Building Bazley's bound for ¹Σ⁺, ³Σ⁺ and ³Π in NeH⁹⁺ at R = 1.25 bohr

Two electrons move in the continuum around fixed nuclei: Ne and H are a distance R apart, where R = 1.25. In atomic units Ĥ = h₁ + h₂ + 1/r₁₂, with h = −∇²/2 − 10/r_Ne − 1/r_H. Energies omit the nuclear repulsion, 10/1.25 = 8. The point group is C∞v, of whose rotations about the z axis only multiples of 45° are used to sort the states. In each of the sectors ¹Σ⁺ (totally symmetric), ³Σ⁺ and ³Π (transforming like x), the levels are E₀ ≤ E₁ ≤ …, with each multiplet counted once. Which configurations carry the lower bound on E₀?

Bounds are rounded outwards (lower ones down, upper ones up). Gaps and percentages come from the printed numbers.

The states of h below −5.3 are counted by the eigenvalues above 1 of its Birman–Schwinger kernel. Expanding that in 1300 Sturmians, with a bound on the rest, shows that eigenvalue number 15 is at most 0.887, so there are only 14: 6×σ + 3×π + δ. Gaussian orbitals |i⟩ approximate those, and 5×σ + 3×π + δ more, marked °, allow for correlation. Bounds on their residuals prove h ≥ Σ eᵢ|i⟩⟨i| − 5.3(1 − P), where P projects on all 27. These are the main ones used below, with their radius about the centre of charge, their mean inverse distance from each kind of centre (which shows where they sit) and their e:

orbital | √⟨r²⟩ | ⟨1/r_Ne⟩ | ⟨1/r_H⟩ | e
1σ | 0.207 | 10.00 | 0.80 | −50.806
2σ | 0.550 | 2.47 | 1.05 | −13.538
1π | 0.556 | 2.50 | 0.77 | −13.272
3σ | 0.666 | 2.51 | 0.64 | −13.138
4σ | 1.2 | 1.14 | 1.82 | −7.170
2π | 1.1 | 1.13 | 0.92 | −6.445
5σ | 1.2 | 1.13 | 0.70 | −6.237
3π | 1.3 | 1.13 | 0.55 | −6.100
6σ | 1.4 | 1.13 | 0.46 | −6.016
7σ° | 0.94 | 2.15 | 1.03 | −2.224
4π° | 1.0 | 2.06 | 0.71 | −1.741
8σ° | 1.0 | 2.48 | 0.64 | −1.079
2δ° | 0.56 | 3.12 | 0.77 | 1.741
6π° | 0.33 | 7.42 | 0.79 | 29.565
11σ° | 0.29 | 17.56 | 0.79 | 44.699

Without repulsion a configuration has its bare energy, the sum of its e. A state with an electron outside P is only known to lie above −50.806 − 5.3 = −56.106, a ceiling on every bound from these orbitals. Bazley's projection restores part of the repulsion: by Cauchy–Schwarz, 1/r₁₂ is at least the operator that is (Q r₁₂ Q)⁻¹ on a set Q of configurations and 0 elsewhere, so that replacement lowers every level. A bound is set either by an eigenvalue of the matrix inside Q or by something left outside. Q starts from the lowest configuration. Each later step adds the lowest one outside if that holds the bound down, and otherwise the one that gains most at that step. The first few give a certificate: with their bare energies D on a diagonal and a rounded matrix M ≥ Q r₁₂ Q, completing squares in D + M⁻¹ − x leaves as many negative ones as there are eigenvalues below x. That is done with the exact M⁻¹ and shown rounded, without terms under 0.0005, and rounding M and x can leave it a little below the table's row for the same configurations. The conclusions use each table's last row, and not these short certificates.

¹Σ⁺ has 11·12/2 (σ⊗σ) + 6·7/2 (π⊗π) + 2·3/2 (δ⊗δ) = 90 configurations. From above, 64 correlated Gaussians give −95.5070, which leaves 6.1050 to recover from bare (1σ)².

added to Q | its bare energy | bound set by | E₀ ≥ | recovered
(1σ)² | −50.806 − 50.806 = −101.612 | Q's matrix | −97.041 | 74.9%
1σ 11σ° | −50.806 + 44.699 = −6.107 | Q's matrix | −96.907 | 77.1%
1σ 3σ | −50.806 − 13.138 = −63.944 | Q's matrix | −96.796 | 78.9%
1σ 8σ° | −50.806 − 1.079 = −51.885 | Q's matrix | −96.686 | 80.7%
1σ 6σ | −50.806 − 6.016 = −56.822 | Q's matrix | −96.588 | 82.3%
1σ 2σ | −50.806 − 13.538 = −64.344 | Q's matrix | −96.505 | 83.7%
1σ 5σ | −50.806 − 6.237 = −57.043 | Q's matrix | −96.454 | 84.5%
all 90 |  | Q's matrix | −95.935 | 93.0%

For the first three, with x = −96.827:

rows of M | rows of M⁻¹, to four decimals | diagonal of D + M⁻¹ − x
0.220  −0.039  −0.049 | 4.7996  0.8526  0.4626 | 0.0146
−0.039  0.238  −0.034 | 0.8526  4.3892  0.3345 | 95.1092
−0.049  −0.034  0.571 | 0.4626  0.3345  1.8109 | 34.6939

The quadratic form is about 95.109(v₂ + 0.009v₁ + 0.004v₃)² + 34.693(v₃ + 0.013v₁)² + 0.0009v₁². Outside Q nothing is below 1σ 2σ at −64.344, so E₀ ≥ −96.827, against the table's −96.796.

³Σ⁺ has 11·10/2 (σ⊗σ) + 6·5/2 (π⊗π) + 2·1/2 (δ⊗δ) = 71 configurations. From above, 128 correlated Gaussians give −62.3920, which leaves 1.9520 to recover from bare 1σ 2σ.

added to Q | its bare energy | bound set by | E₀ ≥ | recovered
1σ 2σ | −50.806 − 13.538 = −64.344 | 1σ 3σ | −63.944 | 20.5%
1σ 3σ | −50.806 − 13.138 = −63.944 | Q's matrix | −62.655 | 86.5%
1σ 4σ | −50.806 − 7.170 = −57.976 | Q's matrix | −62.618 | 88.4%
1σ 7σ° | −50.806 − 2.224 = −53.030 | Q's matrix | −62.573 | 90.7%
1σ 5σ | −50.806 − 6.237 = −57.043 | Q's matrix | −62.537 | 92.6%
1σ 8σ° | −50.806 − 1.079 = −51.885 | Q's matrix | −62.501 | 94.4%
1σ 11σ° | −50.806 + 44.699 = −6.107 | Q's matrix | −62.485 | 95.2%
all 71 |  | Q's matrix | −62.411 | 99.0%

For the first three, with x = −62.62:

rows of M | rows of M⁻¹, to four decimals | diagonal of D + M⁻¹ − x
0.583  −0.043  −0.144 | 1.7797  0.1360  0.2204 | 0.0557
−0.043  0.587  −0.015 | 0.1360  1.7145  0.0387 | 0.3905
−0.144  −0.015  1.172 | 0.2204  0.0387  0.8808 | 5.5248

The quadratic form is about 5.525(v₃ + 0.040v₁ + 0.007v₂)² + 0.390(v₂ + 0.345v₁)² + 0.0006v₁². Outside Q nothing is below 1σ 5σ at −57.043, so E₀ ≥ −62.62, against the table's −62.618.

³Π has 11·6 (σ⊗π) + 6·2 (π⊗δ) = 78 configurations. From above, 128 correlated Gaussians give −61.8846, which leaves 2.1934 to recover from bare 1σ 1π.

added to Q | its bare energy | bound set by | E₀ ≥ | recovered
1σ 1π | −50.806 − 13.272 = −64.078 | Q's matrix | −62.216 | 84.9%
1σ 3π | −50.806 − 6.100 = −56.906 | Q's matrix | −62.167 | 87.1%
1σ 4π° | −50.806 − 1.741 = −52.547 | Q's matrix | −62.086 | 90.8%
1σ 2π | −50.806 − 6.445 = −57.251 | Q's matrix | −62.045 | 92.7%
1σ 6π° | −50.806 + 29.565 = −21.241 | Q's matrix | −62.021 | 93.8%
1π 3σ | −13.272 − 13.138 = −26.410 | Q's matrix | −62.012 | 94.2%
2δ° 6π° | 1.741 + 29.565 = 31.306 | Q's matrix | −62.006 | 94.5%
all 78 |  | Q's matrix | −61.910 | 98.8%

For the first three, with x = −62.091:

rows of M | rows of M⁻¹, to four decimals | diagonal of D + M⁻¹ − x
0.538  −0.138  −0.107 | 2.0169  0.3288  0.3714 | 0.0299
−0.138  1.183  −0.298 | 0.3288  0.9813  0.3877 | 6.1663
−0.107  −0.298  0.845 | 0.3714  0.3877  1.3672 | 10.9112

The quadratic form is about 10.911(v₃ + 0.034v₁ + 0.036v₂)² + 6.153(v₂ + 0.051v₁)² + 0.0011v₁². Outside Q nothing is below 1σ 2π at −57.251, so E₀ ≥ −62.091, against the table's −62.086.

Taking out of the full Q every configuration with an orbital of one symmetry lowers the bounds by:

orbitals | ¹Σ⁺ | ³Σ⁺ | ³Π
σ | 5.677 (to bare (1σ)²) | 1.933 (to bare 1σ 2σ) | 2.168 (to bare 1σ 1π)
π | 0.202 | 0.028 | 2.168 (to bare 1σ 1π)
δ | 0.003 | 0.001 | 0.026

The full bounds took 16 s. In the vector that attains each (uncertified), the slack comes from the projected repulsion and from replacing h by e. Those two parts reach from the unrounded bound up to that vector's own true energy, and so need not add up to the gap to the Gaussians' upper bound. That gap is also given relative to the ionization energy (the ion's ground energy, from a separate trial function, less this level's upper bound: −50.800 + 95.507 = 44.707 for ¹Σ⁺, −50.800 + 62.392 = 11.592 for ³Σ⁺, −50.800 + 61.884 = 11.084 for ³Π).

sector | leading weights | true − projected repulsion | ⟨h₁ + h₂⟩ − bare | gap
¹Σ⁺ | (1σ)² 0.998, 1σ 3σ 0.00053, 1σ 2σ 0.00039 | 6.0046 − 5.5796 = 0.4250 | 0.0184 | 0.4280 (0.96%)
³Σ⁺ | 1σ 2σ 0.870, 1σ 3σ 0.123, 1σ 4σ 0.0029 | 1.8391 − 1.8285 = 0.0106 | 0.0245 | 0.0190 (0.16%)
³Π | 1σ 1π 0.992, 1σ 3π 0.0038, 1σ 4π° 0.0020 | 2.1136 − 2.0963 = 0.0173 | 0.0182 | 0.0254 (0.23%)